Raising a lower bound a few Pauli strings at a time: one C–H σ bond and one Na–C σ bond of methylsodium with its C–H5 bond stretched to 1.75 Å

Methylsodium (CH₃Na, SMILES [Na]C), with its C–H5 bond stretched from 1.09 to 1.75 Å. Bond lengths in Å: Na–C 2.33. We keep 4 electrons in 4 localized RHF/cc-pVDZ orbitals, and freeze the other 16. Filled in the mean field: 1 = σ(Na–C), 2 = σ(C–H5). Empty: 3 = σ*(Na–C), 4 = σ*(C–H5).

Let a_p and b_p remove an up and a down electron from orbital p, and E_pq = a_p†a_q + b_p†b_q. Then H = Σ h_pq E_pq + ½ Σ (pq|rs) (E_pq E_rs − δ_qr E_ps) is defined by these rounded integrals, with h_pq = h_qp and (pq|rs) = (qp|rs) = (rs|pq). Any others are set to zero. That can drop small repulsion integrals, apart from their mean field, which we add to h. With that and the rounding, this H is only a model of the active space. Energies are in millihartree.
h11 = −1514, h22 = −1441, h33 = −787, h44 = −1261, h12 = −109, h13 = 213, h14 = −54, h23 = 19, h24 = −150, h34 = 44
(11|11) = 537, (11|22) = 323, (11|33) = 291, (11|44) = 405, (22|22) = 479, (22|33) = 210, (22|44) = 473, (33|33) = 222, (33|44) = 240, (44|44) = 537
(12|12) = 18, (13|13) = 56, (14|14) = 32, (24|24) = 145
(11|12) = 16, (11|13) = −105, (11|23) = −10, (11|24) = 105, (22|12) = 26, (22|13) = −54, (22|14) = 27, (22|24) = −38, (33|13) = −23, (33|24) = 39, (44|12) = 23, (44|13) = −88, (44|14) = 20, (44|23) = −9, (44|24) = 26
(12|14) = 22, (12|34) = −8, (13|24) = −37, (14|34) = −12, (24|34) = −8

Number the spin orbitals so that c_p = a_p and c_(p+4) = b_p. The Jordan–Wigner transformation gives each a qubit, with c_j = Z_1⋯Z_(j−1)(X_j + iY_j)/2, so that its occupation is (1 − Z_j)/2. Then H is the average of this sum and its image under the exchange of up and down, j ↔ j + 4:
−2742.75 + 279.5 Z1 + 277 Z2 − 37 Z3 − 37 Z4 − 65 Y1Y2 − 65 X1X2 + 4 Y2Y3 + 4 X2X3 + 44 Y3Y4 + 44 X3X4 + 152.5 Z1Z2 + 117.5 Z1Z3 + 186.5 Z1Z4 + 134.25 Z1Z5 + 161.5 Z1Z6 + 145.5 Z1Z7 + 202.5 Z1Z8 + 27 Y1Y3 + 27 X1X3 + 105 Z2Z3 + 164 Z2Z4 + 119.75 Z2Z6 + 105 Z2Z7 + 236.5 Z2Z8 − 19.5 Y2Y4 − 19.5 X2X4 + 120 Z3Z4 + 55.5 Z3Z7 + 120 Z3Z8 + 134.25 Z4Z8 + 13 Y1Z2Y3 + 13 X1Z2X3 − 23 Y2Z3Y4 − 23 X2Z3X4 + 5 Z1Y2Y3 + 5 Z1X2X3 − 8 Y1Y2Z5 − 8 X1X2Z5 + 5 Z1Y6Y7 + 5 Z1X6X7 − 13.5 Y1Z3Y4 − 11.5 Y1Y2Z4 − 13 Y1Y2Z6 − 11.5 Y1Y2Z8 − 13.5 X1Z3X4 − 11.5 X1X2Z4 − 13 X1X2Z6 − 11.5 X1X2Z8 + 0.5 Y2Y3Z4 + 4.5 Y2Y3Z8 + 0.5 X2X3Z4 + 4.5 X2X3Z8 − 17 Y1Z2Z3Y4 − 17 X1Z2Z3X4 − 41.5 Z1Y2Z3Y4 − 41.5 Z1X2Z3X4 + 52.5 Y1Z2Y3Z5 + 52.5 X1Z2X3Z5 − 52.5 Z1Y6Z7Y8 − 52.5 Z1X6Z7X8 − 18.5 Y1X2X3Y4 − 4 Y1Y2Y3Y4 + 14.5 Y1Y2X3X4 + 4.5 Y1Y2Y5Y6 + 9 Y1Y2X5X6 − 4 Y1Y2Y7Y8 − 4 Y1Y2X7X8 + 38 Y1Z2Y3Z4 + 27 Y1Z2Y3Z6 + 11.5 Y1Z2Y3Z7 + 44 Y1Z2Y3Z8 + 14.5 X1X2Y3Y4 − 4 X1X2X3X4 + 4.5 X1X2X5X6 − 4 X1X2Y7Y8 − 4 X1X2X7X8 − 18.5 X1Y2Y3X4 + 38 X1Z2X3Z4 + 27 X1Z2X3Z6 + 11.5 X1Z2X3Z7 + 44 X1Z2X3Z8 + 19 Y2Z3Y4Z6 + 19 X2Z3X4Z6 − 19.5 Y2Z3Y4Z7 − 13 Y2Z3Y4Z8 − 19.5 X2Z3X4Z7 − 13 X2Z3X4Z8 − 13.5 Y1Z2Z3Y4Z6 − 10 Y1Z2Z3Y4Z8 − 13.5 X1Z2Z3X4Z6 − 10 X1Z2Z3X4Z8 − 4 Y2Z3Y4Y7Y8 − 4 Y2Z3Y4X7X8 − 4 X2Z3X4Y7Y8 − 4 X2Z3X4X7X8 + 11 Y1Z2Z3Y4Y5Y6 + 11 X1Z2Z3X4Y5Y6 + 14 Y1Z2Y3Y5Z6Y7 + 28 Y1Z2Y3X5Z6X7 − 18.5 Y1Z2Y3Y6Z7Y8 − 18.5 Y1Z2Y3X6Z7X8 + 11 Y1Z2Z3Y4X5X6 − 6 Y1Z2Z3Y4Y7Y8 − 6 Y1Z2Z3Y4X7X8 + 11 X1Z2Z3X4X5X6 + 14 X1Z2X3X5Z6X7 − 18.5 X1Z2X3Y6Z7Y8 − 18.5 X1Z2X3X6Z7X8 − 6 X1Z2Z3X4Y7Y8 − 6 X1Z2Z3X4X7X8 + 36.25 Y2Z3Y4Y6Z7Y8 + 72.5 Y2Z3Y4X6Z7X8 + 36.25 X2Z3X4X6Z7X8 + 8 Y1Z2Z3Y4Y5Z6Z7Y8 + 16 Y1Z2Z3Y4X5Z6Z7X8 + 8 X1Z2Z3X4X5Z6Z7X8

E₀ is the lowest energy of this finite-basis H for N↑ = 2 up and N↓ = 2 down electrons. ⟨H⟩ is linear in the moments, the expectation values of Pauli strings. As H is real, we can take the state to be real. Then strings with an odd number of Y's have moment zero, and so do those that change N↑ by an odd number. We also average the state over the exchange, so that images have the same moment. Minimizing ⟨H⟩ over all values of the moments that meet a chosen set of necessary conditions is a semidefinite program, and gives a lower bound (the moment or sum-of-squares hierarchy, or bootstrap).

The conditions that we impose are:
- Box bounds: every moment is within ±1.
- The square O†O has ⟨O†O⟩ ≥ 0 for every real combination O of the operators in a chosen basis, so that their moment matrix ⟨A†B⟩ is positive semidefinite. The basis can hold 1 and any string that is quadratic in the fermions: a single Z, or X or Y on each of two qubits with Z's between them, times i if it has one Y. The matrix has two blocks: mixed, for those that change N↑ by one, and same-spin, for the others. A moment enters the program when it first appears in H or in a condition, so a larger basis can bring new unknowns. So we test a candidate on the known part of its matrix, leaving out the operators whose products with it are new moments.
- Sum rules: ⟨(2N↑ − 4)P⟩ = ⟨(2N↓ − 4)P⟩ = 0 for every operator P that the basis can hold, where 2N↑ = 4 − Z1 − Z2 − Z3 − Z4 and 2N↓ = 4 − Z5 − Z6 − Z7 − Z8.

This H is small enough to diagonalize, so we do that first. To make a trial state, we take the main kets of the exact lowest state, and optimize and round their amplitudes. This trial state, which we don't normalize, gives an upper bound. Its kets give the qubits in order, with Z = 1 on 0 and Z = −1 on 1.
ψ = 200|11001100⟩ − 39|10011001⟩ − 17|01100110⟩ − 9|01101100⟩ − 9|11000110⟩ − 9|10010110⟩ − 9|01101001⟩ + 7|10011100⟩ + 7|00111100⟩ + 7|11001001⟩ + 7|11000011⟩ − 6|01010101⟩ − 4|10101100⟩ − 4|11001010⟩ − 4|00111001⟩ − 4|10010011⟩ + 4|00110011⟩ − 3|01011001⟩ − 3|10010101⟩ + 2|10011010⟩ + 2|00110110⟩ + 2|10101001⟩ + 2|01100011⟩
Its energy is U ≈ −3678.212, and its correlation energy, counted from its first ket, is 40. By the gap we mean U minus the lower bound, and by a gain or loss a rise or fall of the lower bound. We also use E₀ to judge our progress and decide when to stop.

We start with these operators in the basis:
Block same-spin: 1, Z1, iY1X2, Y1Y2, iY1Z2X3, Y1Z2Y3, iY1Z2Z3X4, Y1Z2Z3Y4, X1X2, iX1Y2, X1Z2X3, iX1Z2Y3, X1Z2Z3X4, iX1Z2Z3Y4, Z2, iY2X3, Y2Y3, iY2Z3X4, Y2Z3Y4, X2X3, iX2Y3, X2Z3X4, iX2Z3Y4, Z3, iY3X4, Y3Y4, X3X4, iX3Y4, Z4
The bound is then −4714.

At each step we look for single operators or small groups that would rule out the current minimizer, and shortlist them, mainly by cheap estimates that use ψ. We try each candidate by solving again, and keep the one that raises the bound most per operator. Those that we show or work through are picked afterwards: the winner, and a sample that favours large gains and violations. Choices are made before rounding, and ties or very near ties are broken arbitrarily. Gains, losses and computed bounds follow from the rounded gaps, so a very small gain or loss shows as zero. Moments, matrix entries, weights and other diagnostics are each rounded from unrounded values, so they can disagree in the last digits, or show as zero when small. Numbers are computed in floating point unless they are called proved. Proved bounds are rounded outwards, and the windows between them come from the printed numbers, as do percentages. By the minimizer we mean the optimal moments, taken near their analytic centre if they aren't unique.

The dual solution is a certificate: it writes ⟨H⟩ as the bound plus nonnegative terms, such as weighted squares. A term's slack is its value in ψ, so the slacks add up to the gap and show where the bound, or ψ, falls short. In a tight certificate, an operator's square can therefore have a large weight only if the operator nearly annihilates ψ. A certificate's split into squares isn't unique, so squares that we quote in different places can come from different splits.

Step 1. The gap is 1036. We try 22 candidates, and show 10.
Terms with most slack, taking at most one from each block: 33(1 + ⟨Z1Z5⟩) has 65; 28(1 + ⟨Z3Z7⟩) has 55; 24(1 + ⟨Z2Z6⟩) has 48.
(a) The minimizer has ⟨Z1Z5⟩ = −1 (0.98 in ψ) and ⟨Z1⟩ = −0.98. For O = iY1Z2Z3Z4X5 + Y1Z2Z3Z4Y5 − X1Z2Z3Z4X5,
⟨O†O⟩ = 3 + 4⟨Z1⟩ + 2⟨Z1Z5⟩ = 3.00 − 3.92 − 2.00 = −2.92, against 1.1 in ψ.
Adding iY1Z2Z3Z4X5, Y1Z2Z3Z4Y5 and X1Z2Z3Z4X5 would constrain ⟨Z1Z5⟩, whose box-bound term has slack 65. They gain 117.
(b) The minimizer has ⟨Z1Z3⟩ = −1.00 and ⟨Z1Z7⟩ = −1. For O = Z1 + Z3 + Z5,
⟨O†O⟩ = 3 + 2⟨Z1Z3⟩ + 2⟨Z1Z5⟩ + 2⟨Z1Z7⟩ = 3.00 − 2.00 − 2.00 − 2.00 = −3.00, against 1.0 in ψ.
Adding Z5 would constrain ⟨Z1Z5⟩, ⟨Z1Y6Z7Y8⟩, ⟨Z1X6Z7X8⟩, ⟨Z1Z8⟩ and 9 more, whose box-bound terms have slack 65 + 38 + 38 + 31 + 54 = 226. It gains 291.
Gains from other candidates: Z5 and Z6 → 509; Z6 → 284; Y6Y7 → 10; Y6Z7Y8 → 213; Z7 → 272; Z7 and Z8 → 391; Y7Y8 → 28; X7X8 → 28.
We keep Z5.

Step 2. The gap is 745. We try 23 candidates.
Terms with most slack: 53(1 + ⟨Z3Z7⟩) has 104; 73(1 + ⟨Y2Z3Y4X6Z7X8⟩) has 46.
The off-diagonal moments that lower the minimizer's energy most, relative to ψ, are ⟨Y1Z2Y3Z8⟩ = −1 (0.07 in ψ; coefficient 44 in ⟨H⟩, counting every term with this moment), ⟨X1Z2X3Z8⟩ = −1 (0.07 in ψ; coefficient 44 in ⟨H⟩), ⟨Y2Z3Y4X6Z7X8⟩ = −1 (−0.37 in ψ; coefficient 72.5 in ⟨H⟩) and ⟨Y1Z2Y3X5Z6X7⟩ = −1 (−0.16 in ψ; coefficient 28 in ⟨H⟩).
As a check, we then solve for each operator not yet in block same-spin, with these gains: iY5X6 → 0; Y5Y6 → 55; iY5Z6X7 → 0; Y5Z6Y7 → 107; iY5Z6Z7X8 → 0; Y5Z6Z7Y8 → 71; X5X6 → 55; iX5Y6 → 0; X5Z6X7 → 107; iX5Z6Y7 → 0; X5Z6Z7X8 → 71; iX5Z6Z7Y8 → 0; Z6 → 218; iY6X7 → 0; Y6Y7 → 4; iY6Z7X8 → 0; Y6Z7Y8 → 181; X6X7 → 4; iX6Y7 → 0; X6Z7X8 → 181; iX6Z7Y8 → 0; Z7 → 197; iY7X8 → 0; Y7Y8 → 27; X7X8 → 27; iX7Y8 → 0; Z8 → 41.
The best of these is also the best of our candidates. We keep Z6. To see why Z6 and the constant go together, note that Z6|11001100⟩ = −|11001100⟩. So this ket of ψ is annihilated by Z6 + 1. Its square averages to 0.17 in ψ, against 1.0 for Z6 alone. The new certificate has Z6 in the square of Z6 + 0.91 Z2 + 0.69 Z4 + 1.42 + …, with weight 38.

Step 3. The gap is 527. We try 20 candidates, and show 8.
(a) The minimizer has ⟨Y1Y2Z7⟩ = −1 (0.01 in ψ; coefficient 0 in ⟨H⟩), ⟨X1X2Z7⟩ = −1 (0.01 in ψ; coefficient 0 in ⟨H⟩) and ⟨Z1Z2⟩ = 1. For O = Y1Y2 + X1X2 + Z7,
⟨O†O⟩ = 3 − 2⟨Z1Z2⟩ + 2⟨Y1Y2Z7⟩ + 2⟨X1X2Z7⟩ = 3.00 − 2.00 − 2.00 − 2.00 = −3.00, against 1.2 in ψ.
Adding Z7 would constrain ⟨Y1Z2Y3Z7⟩, ⟨X1Z2X3Z7⟩, ⟨Z3Z8⟩, ⟨Y2Z3Y4Z7⟩ and 3 more, whose box-bound terms have slack 16 + 16 + 7 + 5 + 13 = 57. It gains 137.
(b) The minimizer has ⟨Y1Z2Y3Z8⟩ = −1 (0.07 in ψ; coefficient 44 in ⟨H⟩), ⟨Y1Z2Y3Z7⟩ = 1 (0.11 in ψ; coefficient 11.5 in ⟨H⟩) and ⟨Z3Z4⟩ = 1. For O = Z3 − Z4 − Y5Z6Y7,
⟨O†O⟩ = 3 − 2⟨Z3Z4⟩ − 2⟨Y1Z2Y3Z7⟩ + 2⟨Y1Z2Y3Z8⟩ = 3.00 − 2.00 − 2.00 − 2.00 = −3.00, against 1.1 in ψ.
Adding Y5Z6Y7 would bring in 8 new moments, and constrain ⟨Y1Z2Y3X5Z6X7⟩, ⟨Y1Z2Y3Y6Z7Y8⟩, ⟨Y1Z2Y3X6Z7X8⟩, ⟨Y1Z2Y3Z7⟩ and 2 more, whose box-bound terms have slack 24 + 17 + 17 + 16 + 27 = 101. It gains 102.
Gains from other candidates: X5X6 → 50; X5Z6X7 → 102; Y6Y7 → 4; X7X8 → 26; Z8 → 137; iY4Z5Z6X7, iX4Y5 and iX4Z5Z6Y7 → 25.
We keep Z7. Note that Z7|11001100⟩ = Z4|11001100⟩. So this ket of ψ is annihilated by Z7 − Z4. Its square averages to 0.20 in ψ, against 1.0 for Z7 alone. The new certificate has Z7 in the square of Z4 + 0.9 Z2 − 0.67 Z7 − 0.49 iY1Z2X3 + …, with weight 52.

In tables, O combines the new operators, and perhaps some already in the basis, so that its square has a negative average at the minimizer.

Step 4. The gap is 390. We try 24 candidates, and show 7.
Off the diagonal, the energy is lowered most by ⟨Y2Z3Y4X6Z7X8⟩ = −1 (−0.37 in ψ; coefficient 72.5 in ⟨H⟩), ⟨Y1Z2Y3X5Z6X7⟩ = −1 (−0.16 in ψ; coefficient 28 in ⟨H⟩) and ⟨Y2Z3Y4Y6Z7Y8⟩ = −1 (−0.37 in ψ; coefficient 36.25 in ⟨H⟩).
The minimizer has ⟨Y1Z2Y3X6Z7X8⟩ = 1 (0.07 in ψ; coefficient −18.5 in ⟨H⟩), ⟨Y1Z2Y3Y5Z6Y7⟩ = −1 (−0.16 in ψ; coefficient 14 in ⟨H⟩) and ⟨Y1Y2X3X4⟩ = −0.15. For O = Y5Z6Y7 + 0.7 Y1Z2Y3 − 0.7 X2Z3X4,
⟨O†O⟩ = 1.98 + 1.4⟨Y1Z2Y3Y5Z6Y7⟩ − 1.4⟨Y1Z2Y3X6Z7X8⟩ + 0.98⟨Y1Y2X3X4⟩ = 1.98 − 1.40 − 1.40 − 0.15 = −0.97, against 1.6 in ψ.
Adding Y5Z6Y7 would bring in 8 new moments, and constrain ⟨Y1Z2Y3X5Z6X7⟩, ⟨Y1Z2Y3Y6Z7Y8⟩, ⟨Y1Z2Y3X6Z7X8⟩ and ⟨Y1Z2Y3Y5Z6Y7⟩, whose box-bound terms have slack 24 + 17 + 17 + 12 = 70. It gains 72.
Other candidates:
add | O | ⟨O†O⟩ | in ψ | gain
Y5Y6 | Y1Y2 + X1X2 + Y5Y6 | −3.0 | 1.3 | 41
Y5Z6Z7Y8 | Y1Y2 + X1X2 + Y5Z6Z7Y8 | −3.0 | 1.2 | 55
Y5Z6Z7Y8, X5X6 | Y1Y2 + X1X2 + 0.8 Y5Z6Z7Y8 + 0.8 X5X6 | −5.1 | 1.5 | 87
Y6Z7Y8 | Y3Y4 + X3X4 − Y6Z7Y8 | −3.0 | 1.2 | 133
X6Z7X8 | Y3Y4 + X3X4 − X6Z7X8 | −3.0 | 1.2 | 133
iY1Z2Z3Z4Z5X6, Y1Z2Z3Z4Z5Y6, iX2Z3Z4Y5 | iY1Z2Z3Z4Z5X6 + 0.7 Y1Z2Z3Z4Z5Y6 + 0.7 iX2Z3Z4Y5 | −0.80 | 0.71 | 7
We keep Y6Z7Y8.

Step 5. The gap is 257.3. We try 19 candidates.
Terms with most slack: 28(1 + ⟨Y1Z2Y3X5Z6X7⟩) has 24; 36(1 + ⟨X2Z3X4X6Z7X8⟩) has 23; 19(1 − ⟨Y1Z2Y3X6Z7X8⟩) has 17.
Off the diagonal, the energy is lowered most by ⟨Y1Z2Y3X5Z6X7⟩ = −1 (−0.16 in ψ; coefficient 28 in ⟨H⟩), ⟨X2Z3X4X6Z7X8⟩ = −1 (−0.37 in ψ; coefficient 36.25 in ⟨H⟩) and ⟨Y1Z2Y3X6Z7X8⟩ = 1 (0.07 in ψ; coefficient −18.5 in ⟨H⟩).
As a check, we then solve for each operator not yet in block same-spin, with these gains: iY5X6 → 0.0; Y5Y6 → 40.6; iY5Z6X7 → 0.0; Y5Z6Y7 → 55.6; iY5Z6Z7X8 → 0.0; Y5Z6Z7Y8 → 54.0; X5X6 → 40.6; iX5Y6 → 0.0; X5Z6X7 → 55.6; iX5Z6Y7 → 0.0; X5Z6Z7X8 → 53.9; iX5Z6Z7Y8 → 0.0; iY6X7 → 0.0; Y6Y7 → 0.0; iY6Z7X8 → 0.0; X6X7 → 0.0; iX6Y7 → 0.0; X6Z7X8 → 62.1; iX6Z7Y8 → 0.0; iY7X8 → 0.0; Y7Y8 → 22.8; X7X8 → 22.8; iX7Y8 → 0.0; Z8 → 0.0.
The best of these is also the best of our candidates. We keep X6Z7X8.

Step 6. The gap is 195.2. We try 24 candidates, and show 10.
The minimizer has ⟨Y1Z2Y3X5Z6X7⟩ = −1 (−0.16 in ψ; coefficient 28 in ⟨H⟩) and ⟨Z3⟩ = 0.95. For O = Y1Z2Y3 − 0.7 iY1Z2X3 + 0.7 X5Z6X7,
⟨O†O⟩ = 1.98 − 1.4⟨Z3⟩ + 1.4⟨Y1Z2Y3X5Z6X7⟩ = 1.98 − 1.33 − 1.40 = −0.75, against 0.40 in ψ.
Adding X5Z6X7 would bring in 8 new moments, and constrain ⟨Y1Z2Y3X5Z6X7⟩ and ⟨X1Z2X3X5Z6X7⟩, whose box-bound terms have slack 24 + 12 = 36. It gains 41.1.
Other candidates:
add | O | ⟨O†O⟩ | in ψ | gain
Y5Y6 | Y1Y2 + X1X2 + Y5Y6 | −2.7 | 1.3 | 40.7
Y5Y6, X5Z6Z7X8 | Y1Y2 + X1X2 + 0.8 Y5Y6 + 0.8 X5Z6Z7X8 | −4.9 | 1.5 | 85.3
Y5Z6Y7 | Y1Z2Y3 − 0.7 iY1Z2X3 + 0.7 Y5Z6Y7 | −0.76 | 0.40 | 41.1
Y5Z6Z7Y8 | Y1Y2 + X1X2 + Y5Z6Z7Y8 | −2.7 | 1.2 | 53.9
Y5Z6Z7Y8, X5X6 | Y1Y2 + X1X2 + 0.8 Y5Z6Z7Y8 + 0.8 X5X6 | −4.9 | 1.5 | 85.3
X5Z6Z7X8 | Y1Y2 + X1X2 + X5Z6Z7X8 | −2.7 | 1.2 | 53.9
Y7Y8 | Y1Y2 + X1X2 − Y7Y8 | −2.7 | 1.2 | 18.3
X7X8 | Y1Y2 + X1X2 − X7X8 | −2.7 | 1.2 | 18.3
iY1Z2Z3Z4Z5X6, X2Z3Z4X5, iX2Z3Z4Y5 | iX2Z3Z4Y5 + 0.7 iY1Z2Z3Z4Z5X6 − 0.7 X2Z3Z4X5 | −0.75 | 0.63 | 6.0
We keep Y5Z6Z7Y8.

Step 7. The gap is 141.3. We try 26 candidates, and show 9.
(a) The minimizer has ⟨Y1Z2Y3X5Z6X7⟩ = −1 (−0.16 in ψ; coefficient 28 in ⟨H⟩) and ⟨Z3⟩ = 0.94. For O = Y1Z2Y3 − 0.7 iY1Z2X3 + 0.7 X5Z6X7,
⟨O†O⟩ = 1.98 − 1.4⟨Z3⟩ + 1.4⟨Y1Z2Y3X5Z6X7⟩ = 1.98 − 1.32 − 1.40 = −0.74, against 0.40 in ψ.
Adding X5Z6X7 would bring in 7 new moments, and constrain ⟨Y1Z2Y3X5Z6X7⟩ and ⟨X1Z2X3X5Z6X7⟩, whose box-bound terms have slack 24 + 12 = 36. It gains 39.3.
(b) The minimizer has ⟨Y1Y2X5X6⟩ = −1 (0.01 in ψ; coefficient 9 in ⟨H⟩), ⟨X1X2X5X6⟩ = −1 (0.01 in ψ; coefficient 4.5 in ⟨H⟩) and ⟨Z1Z2⟩ = 0.86. For O = Y1Y2 + X1X2 + X5X6,
⟨O†O⟩ = 3 − 2⟨Z1Z2⟩ + 2⟨Y1Y2X5X6⟩ + 2⟨X1X2X5X6⟩ = 3.00 − 1.72 − 2.00 − 2.00 = −2.72, against 1.3 in ψ.
Adding X5X6 would bring in 4 new moments, and constrain ⟨X1Z2Z3X4X5X6⟩, ⟨Y1Y2X5X6⟩, ⟨X1X2X5X6⟩, ⟨X1X2Y7Y8⟩ and ⟨X1X2X7X8⟩, whose box-bound terms have slack 11 + 9 + 5 + 4 + 4 = 33. It gains 31.4.
Gains from other candidates: Y5Y6 → 31.8; Y5Z6Y7 → 39.2; X5Z6Z7X8 → 37.9; iX5Z6Z7Y8 → 0.7; Y7Y8 → 12.7; Y7Y8 and X7X8 → 27.4; Y1Z2Z3Z4Y5, iX1Z2Z3Z4Y5 and X2Z3Z4Z5X6 → 5.7.
We keep X5Z6X7.

Step 8. The gap is 102.0. We try 25 candidates, and show 11.
Terms with most slack: 14(1 + ⟨Y1Z2Y3Y5Z6Y7⟩) has 12; 11(1 + ⟨X1Z2Z3X4Y5Y6⟩) has 11; 11(1 + ⟨X1Z2Z3X4X5X6⟩) has 11.
(a) The minimizer has ⟨Y1Y2Y5Y6⟩ = −1 (0.01 in ψ; coefficient 4.5 in ⟨H⟩), ⟨Y1Y2X5X6⟩ = −1 (0.01 in ψ; coefficient 9 in ⟨H⟩), ⟨X1Z2Z3X4Y5Y6⟩ = −1 (0.00 in ψ; coefficient 11 in ⟨H⟩), ⟨Z1Z2⟩ = 0.85 and ⟨Z1X2Z3X4⟩ = −0.02. For O = Y1Y2 + 0.8 Y5Y6 + 0.8 X5X6 + 0.5 X5Z6Z7X8,
⟨O†O⟩ = 2.53 + 1.6⟨Y1Y2Y5Y6⟩ + 1.6⟨Y1Y2X5X6⟩ + ⟨X1Z2Z3X4Y5Y6⟩ − 1.28⟨Z1Z2⟩ + 0.8⟨Z1X2Z3X4⟩ = 2.53 − 1.60 − 1.60 − 1.00 − 1.09 − 0.02 = −2.78, against 1.4 in ψ.
Adding Y5Y6, X5X6 and X5Z6Z7X8 would bring in 9 new moments, and constrain ⟨X1Z2Z3X4Y5Y6⟩, ⟨X1Z2Z3X4X5X6⟩, ⟨Y1Y2X5X6⟩, ⟨X1Z2Z3X4X5Z6Z7X8⟩ and 8 more, whose box-bound terms have slack 11 + 11 + 9 + 8 + 37 = 76. They gain 74.4, and separately they gain 31.2, 31.2 and 36.5.
(b) The minimizer has ⟨X1Z2Z3X4X5X6⟩ = −1 (0.00 in ψ; coefficient 11 in ⟨H⟩). For O = Y1Y2 + X1X2 + X5Z6Z7X8,
⟨O†O⟩ = 3 − 2⟨Z1Z2⟩ + 2⟨X1Z2Z3X4Y5Y6⟩ + 2⟨X1Z2Z3X4X5X6⟩ = 3.00 − 1.70 − 2.00 − 2.00 = −2.70, against 1.2 in ψ.
Adding X5Z6Z7X8 would bring in the new moments ⟨X1Z2Z3X4Y5Z6Y7⟩, ⟨X1Z2Z3X4Y6Y7⟩ and ⟨X1Z2Z3X4X6X7⟩, and constrain ⟨X1Z2Z3X4Y5Y6⟩, ⟨X1Z2Z3X4X5X6⟩, ⟨X1Z2Z3X4X5Z6Z7X8⟩, ⟨X1Z2Z3X4Y7Y8⟩ and ⟨X1Z2Z3X4X7X8⟩, whose box-bound terms have slack 11 + 11 + 8 + 6 + 6 = 42. It gains 36.5.
Gains from other candidates: Y5Y6 → 31.2; Y5Y6 and X5X6 → 56.9; Y5Y6 and X5Z6Z7X8 → 58.5; iY5Z6Z7X8 → 0.6; X5X6 → 31.2; X5Z6Z7X8, Y7Y8 and X7X8 → 53.2; iX5Z6Z7Y8 → 1.1; X7X8 → 13.1; iY1Z2Z3Z4Z5X6, X2Z3Z4X5 and iX2Z3Z4Y5 → 5.7.
We keep X5Z6Z7X8.

Step 9. The gap is 65.5. We try 23 candidates, and show 9.
Terms with most slack: 14(1 + ⟨Y1Z2Y3Y5Z6Y7⟩) has 12; 9.0(1 + ⟨Y1Y2X5X6⟩) has 9.
Off the diagonal, the energy is lowered most by ⟨Y1Z2Y3Y5Z6Y7⟩ = −1 (−0.16 in ψ; coefficient 14 in ⟨H⟩), ⟨Y1Y2X5X6⟩ = −1 (0.01 in ψ; coefficient 9 in ⟨H⟩) and ⟨Y2Z3Y4X6Z7X8⟩ = −0.45 (−0.37 in ψ; coefficient 72.5 in ⟨H⟩).
add | O | ⟨O†O⟩ | in ψ | gain
Y5Y6 | Y5Y6 + 0.9 Y1Y2 + 0.9 X1X2 | −2.3 | 1.2 | 22.0
Y5Y6, X5X6 | Y1Y2 + X1X2 + Y5Y6 + X5X6 | −7.3 | 0.51 | 37.9
X5X6 | X5X6 + 0.9 Y1Y2 + 0.9 X1X2 | −2.3 | 1.2 | 22.6
iX5Z6Z7Y8 | iX5Z6Z7Y8 + 0.9 X1X2 + 0.8 Y1Y2 + 0.7 Y5Z6Z7Y8 + 0.6 X5Z6Z7X8 | −0.48 | 0.31 | 4.1
Y7Y8 | Y7Y8 − 0.9 Y1Y2 − 0.9 X1X2 | −2.3 | 1.2 | 7.8
Y7Y8, X7X8 | Y1Y2 + X1X2 − Y7Y8 − X7X8 | −7.3 | 0.40 | 16.7
X7X8 | X7X8 − 0.9 Y1Y2 − 0.9 X1X2 | −2.3 | 1.2 | 7.3
Y1Z2Z3Z4Y5, iX1Z2Z3Z4Y5, X2Z3Z4Z5X6 | Y1Z2Z3Z4Y5 + 0.7 iX1Z2Z3Z4Y5 − 0.7 X2Z3Z4Z5X6 | −0.71 | 0.63 | 5.4
iY1Z2Z3Z4Z5X6, X1Z2Z3Z4Z5X6, iX2Z3Z4Y5 | iY1Z2Z3Z4Z5X6 − 0.7 X1Z2Z3Z4Z5X6 + 0.7 iX2Z3Z4Y5 | −0.71 | 0.63 | 5.4
We keep X5X6.

Step 10. The gap is 42.9. We try 20 candidates, and show 6.
Terms with most slack: 14(1 + ⟨Y1Z2Y3Y5Z6Y7⟩) has 12; the square of Y1Y2 + 0.71 Y1Z2Z3Y4 + 0.7 iX1Z2Z3Y4 − 0.92 + … with weight 19 has 7; 4.5(1 + ⟨Y1Y2Y5Y6⟩) has 5.
Off the diagonal, the energy is lowered most by ⟨Y1Z2Y3Y5Z6Y7⟩ = −1 (−0.16 in ψ; coefficient 14 in ⟨H⟩), ⟨Y2Z3Y4X6Z7X8⟩ = −0.45 (−0.37 in ψ; coefficient 72.5 in ⟨H⟩) and ⟨Y1Z2Y3X5Z6X7⟩ = −0.33 (−0.16 in ψ; coefficient 28 in ⟨H⟩).
add | O | ⟨O†O⟩ | in ψ | gain
iY5X6 | X5X6 − 0.9 iY5X6 + 0.8 Y1Y2 + 0.8 X1X2 | −0.23 | 0.23 | 0.4
Y5Y6 | Y3Y4 + X3X4 − Y5Y6 | −2.7 | 1.2 | 15.3
Y5Z6Y7 | Y1Z2Y3 − 0.7 iY1Z2X3 + 0.7 Y5Z6Y7 | −0.71 | 0.40 | 9.6
Y7Y8, X7X8 | Y1Y2 − Y7Y8 − X7X8 | −2.7 | 1.2 | 8.8
iY1Z2Z3Z4Z5Z6X7, Y1Z2Z3Z4Z5Z6Y7, X3Z4X5 | Y1Z2Z3Z4Z5Z6Y7 − 0.7 iY1Z2Z3Z4Z5Z6X7 − 0.7 X3Z4X5 | −0.71 | 0.40 | 8.3
Y1Z2Z3Z4Z5Z6Y7, iY3Z4X5, X3Z4X5 | X3Z4X5 − 0.7 Y1Z2Z3Z4Z5Z6Y7 + 0.7 iY3Z4X5 | −0.71 | 0.40 | 8.3
We keep Y5Y6. Note that Y5Y6|11001100⟩ = −X5X6|11001100⟩. So this ket of ψ is annihilated by Y5Y6 + X5X6. Its square averages to 0.21 in ψ, against 1.0 for Y5Y6 alone.

Step 11. The gap is 27.61. We try 23 candidates, and show 6.
Off the diagonal, the energy is lowered most by ⟨Y1Z2Y3Y5Z6Y7⟩ = −1 (−0.16 in ψ; coefficient 14 in ⟨H⟩), ⟨Y2Z3Y4X6Z7X8⟩ = −0.44 (−0.37 in ψ; coefficient 72.5 in ⟨H⟩) and ⟨Y1Z2Y3X5Z6X7⟩ = −0.31 (−0.16 in ψ; coefficient 28 in ⟨H⟩).
add | O | ⟨O†O⟩ | in ψ | gain
Y5Z6Y7 | Y1Z2Y3 − 0.7 iY1Z2X3 + 0.7 Y5Z6Y7 | −0.72 | 0.40 | 9.99
iX5Z6Z7Y8 | Y5Z6Z7Y8 + 0.9 iX5Z6Z7Y8 − 0.8 Y3Y4 − 0.8 X3X4 | −0.14 | 0.20 | 0.54
iY6Z7X8 | Y1Z2Y3 − X6Z7X8 − 0.9 X1Z2X3 + 0.8 iY6Z7X8 − 0.4 X2Z3X4 | −0.084 | 0.040 | 0.75
iY1Z2Z3Z4X5, Y3Z4Z5Z6Y7, iX3Z4Z5Z6Y7 | iX3Z4Z5Z6Y7 + 0.7 iY1Z2Z3Z4X5 − 0.7 Y3Z4Z5Z6Y7 | −0.72 | 0.40 | 8.46
iY1Z2Z3Z4Z5Z6X7, Y1Z2Z3Z4Z5Z6Y7, X3Z4X5 | Y1Z2Z3Z4Z5Z6Y7 − 0.7 iY1Z2Z3Z4Z5Z6X7 − 0.7 X3Z4X5 | −0.72 | 0.40 | 8.46
Y1Z2Z3Z4Z5Z6Y7, iX1Z2Z3Z4Z5Z6Y7, X3Z4X5 | Y1Z2Z3Z4Z5Z6Y7 + 0.7 iX1Z2Z3Z4Z5Z6Y7 − 0.7 X3Z4X5 | −0.72 | 0.40 | 8.42
We keep Y5Z6Y7.

Step 12. The gap is 17.62. We try 17 candidates, and show 7.
Off the diagonal, the energy is lowered most by ⟨Y2Z3Y4X6Z7X8⟩ = −0.46 (−0.37 in ψ; coefficient 72.5 in ⟨H⟩), ⟨Y1Z2Y3X5Z6X7⟩ = −0.36 (−0.16 in ψ; coefficient 28 in ⟨H⟩) and ⟨Y2Z3Y4Y6Z7Y8⟩ = −0.46 (−0.37 in ψ; coefficient 36.25 in ⟨H⟩).
Gains from some candidates: iY5Z6Z7X8 → 0.45; iX5Z6Z7Y8 → 0.45; Y6Y7 → 0.13; X6X7 → 0.13; iX6Z7Y8 → 0.13; Y7Y8 → 0.09; Y7Y8 and X7X8 → 0.82.
A larger group can help where its members can't. So when progress is slow, we may also add many of a block's operators at once, and repeatedly drop those that the certificate needs least. Of the groups along the way that are small enough for one step (never over 14) and keep over 15% of the gain that the pruning starts with, we take the one that gains most per operator. Blocks that lack fewer than four operators are left out. A dash means that the operators added gain too little to be worth pruning, or that pruning left no such group. In block mixed the pruning starts from only 40 of the missing operators.
block | missing operators | gain from all | group left by pruning | its gain | per operator
same-spin | 17 | 0.86 | – | – | –
mixed | 64 | 12.83 | iY1Z2Z3Z4X5, Y1Z2Z3Z4Y5, X1Z2Z3Z4X5, iX1Z2Z3Z4Y5, iY3Z4Z5Z6X7, Y3Z4Z5Z6Y7 | 4.15 | 0.69
We keep iY1Z2Z3Z4X5, Y1Z2Z3Z4Y5, X1Z2Z3Z4X5, iX1Z2Z3Z4Y5, iY3Z4Z5Z6X7 and Y3Z4Z5Z6Y7.

If a square averages to −v at the minimizer, forcing it up to zero should raise the bound by about kv²/2, where k is its stiffness. A new operator often gains more than that, since it allows other squares too. One extra solve gives the stiffness of every square: 1/k = gᵀ(∇²Φ)⁻¹g, where g is the gradient of that average with respect to the independent moments, and Φ = −μ Σ log det is the interior-point solver's barrier, summed over the blocks and scalar inequalities, at the central path's point with μ = gap/200. These estimates can be a poor guide, so we leave them out at steps where box bounds account for much of the gap, and out of a step's table, or its set of worked examples, if that has an estimate far above the gap.

Step 13. The gap is 13.47. We try 30 candidates, and show 9.
Terms with most slack: the square of Z2 − 0.83 Y1Z2Z3Y4 − 0.83 X1Z2Z3X4 − 0.75 iX1Z2Z3Y4 + … with weight 11 has 4.5.
add | lowest eigenvector of the enlarged matrix | eigenvalue −v | eigenvector's square in ψ | k | kv²/2 | gain
iY5Z6X7 | 0.5 iY5Z6X7 − 0.4 Y5Z6Y7 − 0.3 Y1Z2Y3 − 0.3 X5Z6X7 + … | −0.074 | 0.022 | 280 | 0.77 | 1.03
iY5Z6Z7X8 | 0.5 iY5Z6Z7X8 + 0.5 Y3Y4 + 0.5 X3X4 − 0.4 X5Z6Z7X8 + … | −0.11 | 0.069 | 110 | 0.67 | 0.59
iX5Z6Y7 | 0.5 iX5Z6Y7 − 0.4 iY1Z2X3 + 0.3 X5Z6X7 + 0.3 Y5Z6Y7 + … | −0.067 | 0.024 | 270 | 0.61 | 0.99
iX5Z6Z7Y8 | 0.5 iX5Z6Z7Y8 − 0.5 X3X4 − 0.5 Y3Y4 + 0.4 Y5Z6Z7Y8 + … | −0.11 | 0.069 | 110 | 0.67 | 0.61
iY1Z2Z3Z4Z5Z6X7 | 0.7 iX1Z2Z3Z4Y5 + 0.5 Y1Z2Z3Z4Y5 − 0.4 X1Z2Z3Z4X5 − 0.07 iY1Z2Z3Z4Z5Z6X7 + … | −0.0035 | 0.014 | 11000 | 0.07 | 0.12
iY1Z2Z3Z4Z5Z6X7, Y1Z2Z3Z4Z5Z6Y7 | 0.5 Y3Z4Z5Z6Y7 − 0.5 iY3Z4Z5Z6X7 − 0.3 X1Z2Z3Z4X5 − 0.3 Y1Z2Z3Z4Z5Z6Y7 + … | −0.022 | 0.018 | 2500 | 0.61 | 0.48
iY1Z2Z3Z4Z5Z6X7, X1Z2Z3Z4Z5Z6X7 | 0.4 iX1Z2Z3Z4Y5 + 0.4 iY3Z4Z5Z6X7 + 0.4 Y1Z2Z3Z4Y5 − 0.4 Y3Z4Z5Z6Y7 + … | −0.037 | 0.012 | 620 | 0.42 | 0.63
X1Z2Z3Z4Z5Z6X7 | 0.6 Y3Z4Z5Z6Y7 − 0.5 iY3Z4Z5Z6X7 − 0.5 X1Z2Z3Z4X5 − 0.07 X1Z2Z3Z4Z5Z6X7 + … | −0.0036 | 0.030 | 3500 | 0.02 | 0.06
X3Z4X5 | 0.6 iY3Z4Z5Z6X7 − 0.6 Y3Z4Z5Z6Y7 + 0.3 Y1Z2Z3Z4Y5 + 0.2 X3Z4X5 + … | −0.026 | 0.019 | 1200 | 0.41 | 0.36
We keep iY5Z6X7. Note that iY5Z6X7|11001100⟩ = Y5Z6Y7|11001100⟩. So this ket of ψ is annihilated by iY5Z6X7 − Y5Z6Y7. Its square averages to 0.053 in ψ, against 1.0 for iY5Z6X7 alone. The new certificate has iY5Z6X7 in the square of iY5Z6X7 − 0.81 Y5Z6Y7 − 0.47 Z1 − 0.44 X1Z2X3 + …, with weight 10.

Step 14. The gap is 12.44. We try 29 candidates, and show 4.
Off the diagonal, the energy is lowered most by ⟨Y2Z3Y4X6Z7X8⟩ = −0.45 (−0.37 in ψ; coefficient 72.5 in ⟨H⟩), ⟨X2Z3X4X6Z7X8⟩ = −0.45 (−0.37 in ψ; coefficient 36.25 in ⟨H⟩) and ⟨Y2Z3Y4Y6Z7Y8⟩ = −0.45 (−0.37 in ψ; coefficient 36.25 in ⟨H⟩).
Gains from some candidates: iY5Z6Z7X8 → 0.39; iY6Z7X8 → 0.10; Y7Y8 and X7X8 → 0.88; X3Z4Z5Z6X7 and iX3Z4Z5Z6Y7 → 0.31.
We again add many operators at once and prune them. In block mixed the pruning starts from only 40 of the missing operators.
block | missing operators | gain from all | group left by pruning | its gain | per operator
same-spin | 16 | 0.94 | – | – | –
mixed | 58 | 8.66 | X1Z2Z3Z4Z5Z6X7, iX1Z2Z3Z4Z5Z6Y7, iY2Z3Z4Z5X6, iX2Z3Z4Z5Y6, iY4Z5Z6Z7X8, Y4Z5Z6Z7Y8, X4Z5Z6Z7X8, iX4Z5Z6Z7Y8 | 3.78 | 0.47
We keep X1Z2Z3Z4Z5Z6X7, iX1Z2Z3Z4Z5Z6Y7, iY2Z3Z4Z5X6, iX2Z3Z4Z5Y6, iY4Z5Z6Z7X8, Y4Z5Z6Z7Y8, X4Z5Z6Z7X8 and iX4Z5Z6Z7Y8.

Step 15. The gap is 8.66. We try 29 candidates, and show 10.
Terms with most slack: the square of X2Z3X4 + 0.87 Y2Z3Y4 − 0.84 iY2Z3X4 + 0.74 iX2Z3Y4 + … with weight 28 has 2.5; the square of iX1Z2Z3Z4Y5 − 0.87 X1Z2Z3Z4X5 + 0.8 iY4Z5Z6Z7X8 + 0.74 Y1Z2Z3Z4Y5 + … with weight 8.5 has 0.6.
The minimizer has ⟨Y1Z2Z3Y4X7X8⟩ = 0.107 (0.00 in ψ; coefficient −6 in ⟨H⟩), ⟨Y1Z2Z3Y4Y7Y8⟩ = 0.101 (0.00 in ψ; coefficient −6 in ⟨H⟩), ⟨Z1⟩ = −0.942 and ⟨Z3Z4⟩ = 0.874. For O = Y5Z6Z7Y8 + 0.9 iX5Z6Z7Y8 − 0.7 Y3Y4 − 0.7 X3X4,
⟨O†O⟩ = 2.79 + 1.8⟨Z1⟩ − 1.4⟨Y1Z2Z3Y4Y7Y8⟩ − 1.4⟨Y1Z2Z3Y4X7X8⟩ − 0.98⟨Z3Z4⟩ = 2.790 − 1.696 − 0.141 − 0.150 − 0.857 = −0.054, against 0.17 in ψ.
Adding iX5Z6Z7Y8 would bring in 7 new moments, and give the enlarged matrix the lowest eigenvalue −0.075, whose eigenvector's square has stiffness 450, which suggests a gain of 1.3. It gains 1.33.
Gains from other candidates: iY5Z6Z7X8 → 1.31; iX5Y6 → 0.19; iX6Y7 → 0.05; iY1Z2Z3Z4Z5Z6X7, Y1Z2Z3Z4Z5Z6Y7 and Y3Z4Y5 → 1.01; Y1Z2Z3Z4Z5Z6Y7 → 0.19; Y2Z3Z4Z5Y6 → 0.49; iX2Z3Z4Z5Z6Z7Y8 → 0.09; Y3Z4Y5 → 0.38; X3Z4Z5Z6X7 → 0.19.
We keep iX5Z6Z7Y8. Note that iX5Z6Z7Y8|11001100⟩ = −Y5Z6Z7Y8|11001100⟩. So this ket of ψ is annihilated by iX5Z6Z7Y8 + Y5Z6Z7Y8. Its square averages to 0.055 in ψ, against 1.0 for iX5Z6Z7Y8 alone. The new certificate has iX5Z6Z7Y8 in the square of Z2 + Z4 − 0.69 iX5Z6Z7Y8 − 0.51 Y5Z6Z7Y8 + …, with weight 11.

Steps 16 to 18, showing only what we keep:
step | gap | add | O | ⟨O†O⟩ | in ψ | gain
16 | 7.33 | iY6Z7X8 | X6Z7X8 + 0.9 Y2Z3Y4 − 0.7 iY6Z7X8 − 0.6 iY2Z3X4 − 0.1 iY5Z6X7 | −0.030 | 0.039 | 0.85
17 | 6.48 | Y2Z3Z4Z5Y6 | Y2Z3Z4Z5Y6 − 0.8 X1Z2Z3Z4X5 + 0.8 iY2Z3Z4Z5X6 + 0.7 iY1Z2Z3Z4X5 + 0.5 Y4Z5Z6Z7Y8 | −0.13 | 0.068 | 0.44
18 | 6.04 | iY5Z6Z7X8 | (no short one found with round coefficients and a sizeable violation) | – | – | 0.29

Step 19. The gap is 5.75. We try 49 candidates, and show 6.
Off the diagonal, the energy is lowered most by ⟨Y2Z3Y4X6Z7X8⟩ = −0.40 (−0.37 in ψ; coefficient 72.5 in ⟨H⟩), ⟨Y1Z2Y3X5Z6X7⟩ = −0.21 (−0.16 in ψ; coefficient 28 in ⟨H⟩) and ⟨X2Z3X4X6Z7X8⟩ = −0.400 (−0.365 in ψ; coefficient 36.25 in ⟨H⟩).
Gains from some candidates: iY6X7 → 0.12; Y7Y8 and X7X8 → 0.12; iY1Z2Z3Z4Z5Z6X7 and iX3Z4Y5 → 0.07; Y2Z3Z4Z5Z6Z7Y8 and X2Z3Z4Z5Z6Z7X8 → 0.08; X2Z3Z4Z5X6 → 0.13; Y4Z5Y6 and X4Z5X6 → 0.09.
We again add many operators at once and prune them. In block mixed the pruning starts from only 40 of the missing operators.
block | missing operators | gain from all | group left by pruning | its gain | per operator
same-spin | 13 | 0.35 | X6X7, Y7Y8, X7X8, Z8 | 0.18 | 0.045
mixed | 49 | 2.68 | iY2Z3Z4Z5Z6Z7X8, Y2Z3Z4Z5Z6Z7Y8, X2Z3Z4Z5Z6Z7X8, iX2Z3Z4Z5Z6Z7Y8 | 0.85 | 0.21
We keep iY2Z3Z4Z5Z6Z7X8, Y2Z3Z4Z5Z6Z7Y8, X2Z3Z4Z5Z6Z7X8 and iX2Z3Z4Z5Z6Z7Y8.

Steps 20 to 22, showing only what we keep:
step | gap | add | O | ⟨O†O⟩ | in ψ | gain
20 | 4.90 | X6X7 | (no short one found with round coefficients and a sizeable violation) | – | – | 0.16
21 | 4.74 | X2Z3Z4Z5X6 | X2Z3Z4Z5X6 − 0.9 iX2Z3Z4Z5Y6 + 0.9 iY3Z4Z5Z6X7 − 0.9 Y3Z4Z5Z6Y7 + 0.4 X4Z5Z6Z7X8 − 0.2 Y1Z2Z3Z4Y5 | −0.13 | 0.033 | 0.17
22 | 4.57 | iX5Y6 | (no short one found with round coefficients and a sizeable violation) | – | – | 0.12

At step 20 we also tried adding many operators at once and pruning them, but got no better small group. With 37 operators added, the bound is −3682.66 and the gap is 4.45. We stop here to keep the program small.

Gains from completing one block: same-spin → 0.18; mixed → 1.45.
Putting every allowed operator into the basis would leave a gap of 2.800.

The sum-of-squares certificate for the conditions that we chose, rounded to rational numbers and verified in exact arithmetic, proves E₀ ≥ −3682.67. These are some of its main squares:
weight | operator | slack
43 | Z4 + 0.76 Z2 − 0.59 Z7 + 0.39 X1Z2X3 + … | 1.07
38 | Z5 − 0.76 Y2Z3Y4 − 0.69 X2Z3X4 + 0.64 Z7 + … | 1.00
19 | Y1Z2Z3Z4Y5 + 0.97 iY1Z2Z3Z4X5 + 0.76 iX1Z2Z3Z4Y5 − 0.74 X1Z2Z3Z4X5 + … | 0.41
16 | iX1Z2Y3 + 0.77 X1Z2X3 − 0.39 Z6 + 0.37 Y1Z2Y3 + … | 0.35
13 | iY4Z5Z6Z7X8 + 0.76 X4Z5Z6Z7X8 + 0.63 iY2Z3Z4Z5X6 − 0.42 Y4Z5Z6Z7Y8 + … | 0.18
12 | Y2Z3Z4Z5Y6 + 0.74 Y4Z5Z6Z7Y8 + 0.71 iY2Z3Z4Z5X6 + 0.52 iX2Z3Z4Z5Y6 + … | 0.12

With the trial state, we have proved −3682.67 ≤ E₀ ≤ −3678.21, a window of 4.46, or 11% of ψ's correlation energy. Our earlier diagonalization gave E₀ ≈ −3678.39, so the lower bound is off by 4.28 and the upper by 0.18.